Two electrons in an elliptic quantum dot in a magnetic field

Two electrons in a trap with frequencies 1 and 2.5, and a magnetic field of cyclotron frequency 1, have the relative Hamiltonian H = p² + ¼[1.25x² + 6.5y²] − 0.5L + λ/r on ℝ², in oscillator units, with λ = 2 and L the angular momentum. E₁ ≤ E₂ ≤ … are its singlet levels that are even under inversion.

Bounds, including ρ, are rounded outwards (lower ones down, upper ones up), and the starting bound on E₅ is lowered by a further 0.001. Gaps come from the printed numbers.

At λ = 0 the modes have frequencies ½[√(3.5² + 1²) ∓ √(1.5² + 1²)], so the levels 0.91864(i + ½) + 2.72142(j + ½), with i + j even, begin with 1.8200 at (0, 0), 3.6573 at (2, 0), 5.4601 at (1, 1), 5.4946 at (4, 0) and 7.2629 at (0, 2). The tangent 2/r ≥ 3/1.68 − r²/1.68³ takes 0.8436 off each squared trap frequency, leaving modes 0.3626 and 2.5360. So E₁ ≥ 3.235 from 1.7857 + 0.5 × 0.3626 + 0.5 × 2.5360 and E₂ ≥ 3.960 from 1.7857 + 2.5 × 0.3626 + 0.5 × 2.5360.

Trial functions are rᵏ exp(ilθ) exp(−0.425r²), with θ the angle from the x axis and |l| ≤ k ≤ D, where the two lowest powers of l = 0 enter only as 1 + λr to keep ⟨H²⟩ finite. H sends rᵏ to (l² − k²)rᵏ⁻² + λrᵏ⁻¹ + (1.7k + 1.7 − 0.5l)rᵏ + (0.9025 − 1.3125 cos²θ)rᵏ⁺², and between l = −2, 0 and 2, cos²θ has diagonal 1/2, 1/2, 1/2 and couplings 1/4 and 1/4.

Levels rise with λ, and if Eₙ₊₁ ≥ ρ, a state with mean η < ρ and variance σ² proves Eₙ ≥ η − σ²/(ρ − η). So start from E₅ ≥ 7.261, and raise λ while the Ritz value of E₄ (D = 28) stays under that.
λ | Ritz values just below η | η − σ²/(ρ − η) | from here on
2 | 3.90, 5.19, 6.51 | 6.8431 − (3.9×10⁻⁸)/(7.261 − 6.8431) | E₄ ≥ 6.843

At λ = 2, take ρ = 6.843. On the lowest three Ritz vectors, each negative eigenvalue μ of H − ρ against (H − ρ)² gives one of Lehmann's lower bounds ρ + 1/μ, from E₃ down. E₁'s gap is relative to its Coulomb shift 2.08.
D | functions | E₃ | E₂ | E₁ | σ² for E₁ | gap | time
4 | 12 | [4.94, 6.87] | [3.85, 5.45] | ≤ 3.933 | 0.16 | – | 10 ms
6 | 24 | [5.25, 6.69] | [4.08, 5.26] | [3.826, 3.905] | 0.038 | 3.8% | 20 ms
8 | 40 | [5.56, 6.59] | [4.99, 5.21] | [3.8951, 3.8995] | 0.0075 | 0.21% | 20 ms
12 | 84 | [6.36, 6.52] | [5.1834, 5.1872] | [3.898552, 3.898619] | 0.00018 | 0.0032% | 50 ms
16 | 144 | [6.5032, 6.5115] | [5.186571, 5.186665] | [3.8986039, 3.8986051] | 3.2×10⁻⁶ | 5.8×10⁻⁵% | 80 ms
24 | 312 | [6.5112632, 6.5112691] | [5.186655304, 5.186655336] | [3.898604877, 3.898604879] | 5.8×10⁻¹⁰ | 9.6×10⁻⁸% | 0.22 s
For E₁ alone, ρ = 3.960 would have served too. E₁'s trial state has weights 0.0022, 0.0480, 0.6599, 0.2420, 0.0414, 0.0056, 0.0007 in l = −4, −2, 0, 2, 4, 6, 8, and under 0.0001 in each other l.